8 + 1 unequal charges on the sphere S² with the Coulomb repulsion 1/r

9 classical particles lie on the unit sphere in ℝ³: 8 of kind A with charge q = 1 and 1 of kind B with charge q = 2. A pair at chord distance r has the energy qq′ times 1/r. Enclose the lowest total energy E₀.

Bounds are rounded outwards (lower ones down, upper ones up). Unless stated otherwise, gaps come from the printed bounds.

With t = x·y = 1 − r²/2, two unit charges have f(t) = 1/(2 − 2t)^(1/2). The zonal polynomials of S² are P₁ = t, P₂ = (3t² − 1)/2, P₃ = (5t³ − 3t)/2, P₄ = (35t⁴ − 30t² + 3)/8, … By the addition theorem, Σ_ij z_i z_j P_k(t_ij) ≥ 0 for any weights z.

First take z = q. Then any h = Σ c_k P_k ≤ f with c₁, c₂, … ≥ 0 gives E₀ ≥ [100c₀ − 12h(1)]/2, as Σq = 10 and Σq² = 12. That is the Delsarte–Yudin problem for M = 25/3 ≈ 8.333 equal particles. If their low multipoles vanished, a particle's partners would have Σ t^j = M⟨t^j⟩ − 1, with the uniform average ⟨t^j⟩, that is −1, 1.7778, −1, 0.6667, … The best h of degree m touches f at the nodes t of their Gauss or Radau rule, with weights w, and proves 6 Σ w f. The table uses the unrounded t and w.
m | t (w) | f(t) | lower bound
1 | −3/22 (7.33) | 0.6633 | 29.18
2 | −1 (1.69), 0.123 (5.64) | 0.5000, 0.7550 | 30.629
3 | −0.713 (2.95), 0.252 (4.38) | 0.5402, 0.8174 | 31.061

A single h touches f at the same t for all pairs, whatever their charges. Instead give pairs of the kinds a and b their own h_ab = c_ab + Σ G_k[a, b] P_k ≤ f. If the matrices G_k are positive semidefinite, each multipole term T_k = ½ Σ_ij q_i q_j G_k[a_i, a_j] P_k(t_ij) is nonnegative, and E is a constant plus Σ_pairs qq′(f − h_ab) + Σ T_k. A certificate of degree 3, checked in interval arithmetic, is
h_AA = 0.81096 + 0.4796 P₁ + 0.2251 P₂ + 0.0732 P₃
h_AB = 0.78573 + 0.4107 P₁ + 0.1578 P₂ + 0.0342 P₃
The lone B has no pair of its own, and G_k[B, B] = 0.3518, 0.1107, 0.016. The G_k pass an exact positivity test, with determinants 4.9×10⁻⁵, 1.8×10⁻⁵, 1.6×10⁻⁶. The constant is qq′c_ab for each pair, less ½q² Σ_k G_k[a, a] for each particle:
E₀ ≥ 28 × 0.81096 + 16 × 0.78573 − 4 × 0.7779 − 2 × 0.4785 = 31.20996.

Semidefinite programs give the best certificates. The middle columns are the dual optimum's nearest shell with at least 0.05 partners, as t (partners), and are uncertified.
degree | A around A | A around B | lower bound | seconds
1 | −0.091 (7) | −0.213 (8) | 29.22 | 0.08
2 | 0.19 (5.36) | −0.002 (6.28) | 30.713 | 0.1
3 | 0.347 (3.99) | 0.067 (5.47) | 31.2111 | 0.2
4 | 0.342 (3.94) | 0.135 (4.89) | 31.2378 | 0.2
7 | 0.346 (3.9) | 0.132 (4.9) | 31.2404 | 0.3
14 | 0.345 (3.89) | 0.135 (4.89) | 31.2410 | 0.7

The best of 800 numerical descents (point group Cs) has its nearest pairs in these ranges (up to four in a row).
pairs | t (partners) | energy of all such pairs
A around A | 0.46 to 0.22 (3.5), 0.04 (0.5), −0.36 (0.5), −0.58 (0.5) | 20.50942
A around B | 0.19 (2), 0.12 (2), 0.02 (1), −0.75 to −0.78 (3) | 10.78244
So 31.2410 ≤ E₀ ≤ 31.2919. Relative to the correlation energy (the 12.71 saved over random positions), the gap is 1.8% with a single h of degree 3, and with matrices 16% at degree 1, 4.6% at 2, 0.64% at 3, 0.43% at 4, 0.41% at 7 and 0.40% at 14.

From unrounded values, the last gap comes from T₃ (31%), f − h on AA pairs (30%), T₄ (19%), f − h on AB pairs (6%) and other terms, each no larger (14% in all). In the degree-14 certificate, the top eigenvectors of G₁, G₂, …, times the charges, weight a B 1.67, 1.26, 0.71, −0.4 times as much as an A, against the charge ratio 2.